Ground-state bootstrap of a circuit of four Josephson junctions on three islands

Superconducting islands 1, 2 and 3 and the ground, 0, are joined by the junctions 1–0, 1–2 (area 2), 1–3 (area 0.5, flux phase π) and 3–0. A junction of the default area, 1, has capacitance C and Josephson energy 15, in units of e²/2C. A further capacitance 2C joins each of 1–0, 2–0 and 3–0. H = 4nᵀc⁻¹n + V, where c is the capacitance matrix in units of C, nⱼ = −i ∂/∂φⱼ counts Cooper pairs, with no cut-off, and
  V = −15 cos φ₁ − 15 cos φ₃ + 7.5 cos(φ₁ − φ₃) − 30 cos(φ₁ − φ₂).
Bound the ground energy E₀ on both sides.

Bounds, including derived ones, are rounded outwards (lower ones down, upper ones up). Gaps and growth factors come from the printed numbers.

Here c = [5.5, −2, −0.5; −2, 4, 0; −0.5, 0, 3.5], so the charging energy is (28n₁² + 28n₁n₂ + 8n₁n₃ + 38n₂² + 4n₂n₃ + 36n₃²)/31. The ground state is invariant under (φ₁, φ₂, φ₃) → (−φ₁, −φ₂, −φ₃). For an angle θ, write i[H, θ] = 2κm with [θ, m] = i, and V′ = i[m, V]. The stationarity of m sin tθ is the recursion 2κt⟨m cos tθ m⟩ = ⟨V′ sin tθ⟩ − ½κt³⟨cos tθ⟩. For instance, at t = 1:
  θ = φ₁: κ = 28/31, m = (14n₁ + 7n₂ + 2n₃)/14, V′ = (105 sin φ₁ + 15 sin φ₃ − 45 sin(φ₁ − φ₃) + 105 sin(φ₁ − φ₂))/7
    ⟨m cos θ m⟩ = (3255 − 196⟨cos φ₁⟩ + 3255⟨cos φ₂⟩ − 1395⟨cos φ₃⟩ − 3255⟨cos 2φ₁⟩ − 465⟨cos(φ₁ + φ₃)⟩ + 465⟨cos(φ₁ − φ₃)⟩ + 1395⟨cos(2φ₁ − φ₃)⟩ − 3255⟨cos(2φ₁ − φ₂)⟩)/784
  θ = φ₁ − φ₃: κ = 56/31, m = (6n₁ + 3n₂ − 8n₃)/14, V′ = (90 sin φ₁ − 120 sin φ₃ − 105 sin(φ₁ − φ₃) + 90 sin(φ₁ − φ₂))/14
    ⟨m cos θ m⟩ = (−3255 + 3720⟨cos φ₁⟩ + 2790⟨cos φ₃⟩ − 784⟨cos(φ₁ − φ₃)⟩ + 2790⟨cos(φ₂ − φ₃)⟩ − 2790⟨cos(2φ₁ − φ₃)⟩ − 3720⟨cos(φ₁ − 2φ₃)⟩ + 3255⟨cos(2φ₁ − 2φ₃)⟩ − 2790⟨cos(2φ₁ − φ₂ − φ₃)⟩)/3136

For a real periodic F, H is the local energy ε = (H exp F)/exp F plus a positive form in the operators ∂ⱼ − ∂ⱼF. Take
  F = 2.1 cos φ₁ + 2.2 cos φ₃ − 0.7 cos(φ₁ − φ₃) + 3.1 cos(φ₁ − φ₂)
  ∂₁F = −2.1 sin φ₁ + 0.7 sin(φ₁ − φ₃) − 3.1 sin(φ₁ − φ₂)
  ∂₂F = 3.1 sin(φ₁ − φ₂)
  ∂₃F = −2.2 sin φ₃ − 0.7 sin(φ₁ − φ₃)
  ε = (−34517 − 35692 cos φ₁ − 9114 cos φ₂ − 35052 cos φ₃ + 6174 cos 2φ₁ + 1848 cos(φ₁ + φ₃) + 17482 cos(φ₁ − φ₃) − 81220 cos(φ₁ − φ₂) + 2604 cos(φ₂ − φ₃) + 8712 cos 2φ₃ − 3528 cos(2φ₁ − φ₃) + 9114 cos(2φ₁ − φ₂) − 4928 cos(φ₁ − 2φ₃) + 1364 cos(φ₁ − φ₂ + φ₃) − 1364 cos(φ₁ − φ₂ − φ₃) + 1372 cos(2φ₁ − 2φ₃) − 2604 cos(2φ₁ − φ₂ − φ₃) + 18259 cos(2φ₁ − 2φ₂))/3100
A sum of squares proves ε ≥ −46, so E₀ ≥ −46. With more harmonics,
  F = 2.42 cos φ₁ + 0.41 cos φ₂ + 2.25 cos φ₃ − 0.82 cos(φ₁ − φ₃) + 3.91 cos(φ₁ − φ₂) − 0.07 cos(2φ₁ − φ₂) − 0.22 cos(2φ₁ − 2φ₂)
  ε = (−4895183 − 3624420 cos φ₁ − 1184924 cos φ₂ − 3363744 cos φ₃ + 822766 cos 2φ₁ + 138908 cos(φ₁ + φ₂) + 217800 cos(φ₁ + φ₃) + 1648000 cos(φ₁ − φ₃) − 7228208 cos(φ₁ − φ₂) + 31939 cos 2φ₂ + 18450 cos(φ₂ + φ₃) + 366294 cos(φ₂ − φ₃) + 911250 cos 2φ₃ − 476256 cos(2φ₁ − φ₃) + 1302204 cos(2φ₁ − φ₂) − 40344 cos(φ₁ + φ₂ − φ₃) − 590400 cos(φ₁ − 2φ₃) + 155286 cos(φ₁ − φ₂ + φ₃) − 135606 cos(φ₁ − φ₂ − φ₃) + 533816 cos(φ₁ − 2φ₂) − 71148 cos(3φ₁ − φ₂) + 188272 cos(2φ₁ − 2φ₃) − 9450 cos(2φ₁ − φ₂ + φ₃) − 375294 cos(2φ₁ − φ₂ − φ₃) + 2567469 cos(2φ₁ − 2φ₂) − 43296 cos(φ₁ − 2φ₂ + φ₃) + 20664 cos(3φ₁ − φ₂ − φ₃) − 291396 cos(3φ₁ − 2φ₂) − 19800 cos(2φ₁ − 2φ₂ + φ₃) + 19800 cos(2φ₁ − 2φ₂ − φ₃) − 43296 cos(2φ₁ − 3φ₂) + 2303 cos(4φ₁ − 2φ₂) + 43296 cos(3φ₁ − 2φ₂ − φ₃) − 653752 cos(3φ₁ − 3φ₂) + 16016 cos(4φ₁ − 3φ₂) + 36784 cos(4φ₁ − 4φ₂))/310000
Now ε ≥ −45.45, so E₀ ≥ −45.45.

At level L, an operator O combines products of up to L of V's exponentials, and of up to L − 1 with one nⱼ. Every state has ⟨O†O⟩ ≥ 0, and the ground state is stationary and has ⟨O†[H, O]⟩ ≥ 0 too. The least and greatest ⟨H⟩ that they allow bound E₀, by exactly checked semidefinite duals. The gap is from the lower bound to the best trial energy, relative to the zero-point energy, E₀ − min V ≈ 7.78.

L | operators | lower, from ⟨O†O⟩ alone | lower | upper | gap | seconds
1 | 12 | −45.22 | −45.13 | none | 0.052 | 0.09
2 | 62 | −44.7342 | −44.7265 | −43.95 | 3.0×10⁻⁴ | 6

Trial states give E₀ ≤ −42.28 (a product state) and E₀ ≤ −44.7242 (all |nⱼ| ≤ 13). With constraints left out at level 2:

restriction | lower | distance from the best trial energy grows by
only multiples of one term's angle | −44.7281 | ×1.7
no product of two exponentials | −44.744 | ×8.6
no new operator uses φ₁ | −44.739 | ×6.4
no new operator uses φ₁ − φ₃ | −44.7287 | ×2.0
no new operator uses φ₃ | −44.743 | ×8.2

The constraints bound other means too. The last two columns are uncertified.

mean of | certified at level 2, with ⟨H⟩ ≤ the trial energy | an optimum of ⟨O†O⟩ ≥ 0 at level 1 | product state
cos φ₁ | [0.86754, 0.86820] | 0.85 | 0.94
cos(φ₁ − φ₂) | [0.92910, 0.92922] | 0.93 | 0.87
cos(φ₁ − φ₃) | [0.6572, 0.6585] | 0.59 | 0.82
cos φ₃ | [0.84449, 0.84540] | 0.83 | 0.86
n₁² | [2.2659, 2.2685] | 2.05 | 2.18
n₁n₂ | [−1.5011, −1.4994] | −1.40 | 0 within 10⁻⁴
n₃² | [0.8399, 0.8449] | 0.71 | 0.86

The mean of 7.5 cos(φ₁ − φ₃) is provably positive, so that term is frustrated. O = −sin φ₁ + 0.6 sin φ₃ − 0.1 sin(φ₁ − φ₃) + 0.4 sin(φ₁ − φ₂) has zero mean, ⟨O[H, O]⟩ ≤ 0.975 and ⟨O²⟩ ≥ 0.472, so E₁ − E₀ ≤ 2.066 (diagonalization gives 1.980). With a flux phase of 0 on junction 1–3 instead, level 2 and a trial state put E₀ in [−56.99379, −56.99324], lower by at least 12.2.